Rydberg blockade on a king's graph with vacancies (20 atoms), at detuning Δ = 0

20 atoms sit on a square grid of spacing 1 (dots are empty):
  1  2  .  3  4  5
  6  .  .  7  .  8
  9 10 11  .  .  .
  . 12  . 13 14 15
 16 17  . 18 19 20
A radius of 1.6 blockades 32 pairs. No such pair may be doubly excited. In units of half the Rabi frequency, H = −Σ σˣᵢ − Δk on the allowed configurations, where k counts excited atoms and Δ = 0. Bound the lowest energy E₀.

Bounds, including those on Hψ/ψ, ⟨k⟩ and the cliques' levels, are rounded outwards (lower ones down, upper ones up). Widths come from the printed bounds.

Keeping the blockade only inside the cliques {1,2,6}, {3,7}, {4,5,8}, {9}, {10,11,12}, {13,14,18,19}, {15,20}, {16,17} enlarges the space, which can only lower the energy. Each clique is then a superatom whose drive grows as √size, with lowest level −√4 = −2, −√3 > −1.733, −√2 > −1.415 and −√1 = −1, so E₀ ≥ −2 − 3×1.733 − 3×1.415 − 1 = −12.444.

Off-diagonal elements are ≤ 0, so E₀ ≥ min Hψ/ψ for any ψ > 0 (Barta). The N(k) configurations with k excitations leave at most F(k) atoms free to be excited. Take ψ = 0.63ᵏ. Then Hψ/ψ (last column) is lowest for an excited set that leaves the most free:
k | N | such a set | its free atoms | F | −k/0.63 − 0.63F ≥
0 | 1 | {} | {1…20} | 20 | −12.6
1 | 20 | {1} | {3,4,5,7…20} | 17 | −12.3
2 | 158 | {3,5} | {1,2,6,9…20} | 15 | −12.63
3 | 631 | {1,3,5} | {9…20} | 12 | −12.33
4 | 1358 | {1,3,5,9} | {11,13…20} | 9 | −12.02
5 | 1568 | {1,3,5,9,11} | {14…20} | 7 | −12.35
6 | 924 | {1,3,5,9,11,16} | {14,15,18,19,20} | 5 | −12.68
7 | 240 | {1,3,5,9,11,15,18} | {16,17} | 2 | −12.38
8 | 16 | {1,3,5,9,11,15,16,18} | {} | 0 | −12.7
So this ψ gives E₀ ≥ −12.70. From above, ψ = 0.55ᵏ weights the rows by N×0.3025ᵏ ≈ 1, 6.05, 14.5, 17.5, 11.4, 3.97, 0.708, 0.0556, 0.00112. The unrounded weights give ⟨k⟩ ≥ 2.856, so E₀ ≤ −(2/0.55)⟨k⟩ ≤ −10.38.

Now let ψ be any function of k. Barta gives E₀ ≥ −12.32 if every ratio r(k) = ψ(k+1)/ψ(k) has F(k)r(k) ≤ 12.32 − k/r(k−1). Rounding each down:
  r(0) = 12.32/20 → 0.616
  r(1) = (12.32 − 1/0.616)/17 → 0.6292
  r(2) = (12.32 − 2/0.6292)/15 → 0.6094
  r(3) = (12.32 − 3/0.6094)/12 → 0.6164
  r(4) = (12.32 − 4/0.6164)/9 → 0.6478
  r(5) = (12.32 − 5/0.6478)/7 → 0.6573
  r(6) = (12.32 − 6/0.6573)/5 → 0.6383
  r(7) = (12.32 − 7/0.6383)/2 → 0.6766
and finally 12.32 − 8/0.6766 ≈ 0.50 ≥ 0. This is a tridiagonal eigenproblem with squared off-diagonals (k+1)F(k) = 20, 34, 45, 48, 45, 42, 35, 16. Rayleigh's upper bound replaces F(k) by its mean (k+1)N(k+1)/N(k), giving 20, 2²×158/20 ≈ 31.6, 3²×631/158 ≈ 35.9, 4²×1358/631 ≈ 34.4, 5²×1568/1358 ≈ 28.9, 6²×924/1568 ≈ 21.2, 7²×240/924 ≈ 12.7, 8²×16/240 ≈ 4.27.

Or each excited atom brings its own factor:
atoms | neighbours | factor | true occupation ≈
1, 2 | 1: {2,6} | 0.65 | 0.22
3 | 3: {4,7} | 0.72 | 0.29
5, 8 | 5: {4,8} | 0.66 | 0.22
16, 17 | 16: {12,17} | 0.65 | 0.23
7 | 7: {3,4,11} | 0.61 | 0.13
9 | 9: {6,10,12} | 0.8 | 0.27
15, 20 | 15: {14,19,20} | 0.63 | 0.20
18 | 18: {13,14,19} | 0.65 | 0.25
4 | 4: {3,5,7,8} | 0.34 | 0.04
6 | 6: {1,2,9,10} | 0.38 | 0.04
10 | 10: {6,9,11,12} | 0.47 | 0.11
11 | 11: {7,10,12,13} | 0.8 | 0.19
13 | 13: {11,14,18,19} | 0.61 | 0.12
12 | 12: {9,10,11,16,17} | 0.38 | 0.03
14, 19 | 14: {13,15,18,19,20} | 0.32 | 0.04
Of the 4916 configurations, none is worse than the first of these three:
  {5,6,7,12,13,15} excited, none free: −1/0.66 − 2/0.38 − 2/0.61 − 1/0.63 ≥ −11.645
  {1,4,9,11,15,16,18} excited, none free: −3/0.65 − 1/0.34 − 2/0.8 − 1/0.63 ≥ −11.644
  {1,4,9,11,14,16} excited, none free: −2/0.65 − 1/0.34 − 2/0.8 − 1/0.32 ≥ −11.644
So E₀ ≥ −11.645, against −12.70 with one factor.

Barta's and Rayleigh's bounds, each optimized separately, with parameters counted after symmetry and widths relative to the 10.7119 that driving provably gains:
  ψ(k), from the two tridiagonal eigenvalues (8 parameters): [−12.3181, −10.4094], 18%
  a factor per excited atom (15 parameters): [−11.5958, −10.6922], 8.4%
  × a function of k (22 parameters, 0.1 s): [−11.3083, −10.6952], 5.7%
  × a factor per free atom (31 parameters, 0.3 s): [−10.7944, −10.7110], 0.78%
  × pair factors at distance 2 in the blockade graph (45 parameters, 0.5 s): [−10.7652, −10.7113], 0.50%
  eigenvector (all 4916 configurations): [−10.7120, −10.7119]

Elsewhere ψ(k) gives [−4.35, −4.12] at Δ = −4, [−22.60, −19.17] at Δ = 2 and [−160.81, −160.21] at Δ = 20. For large Δ the ends approach −8Δ − 16/Δ and −8Δ − 4.27/Δ.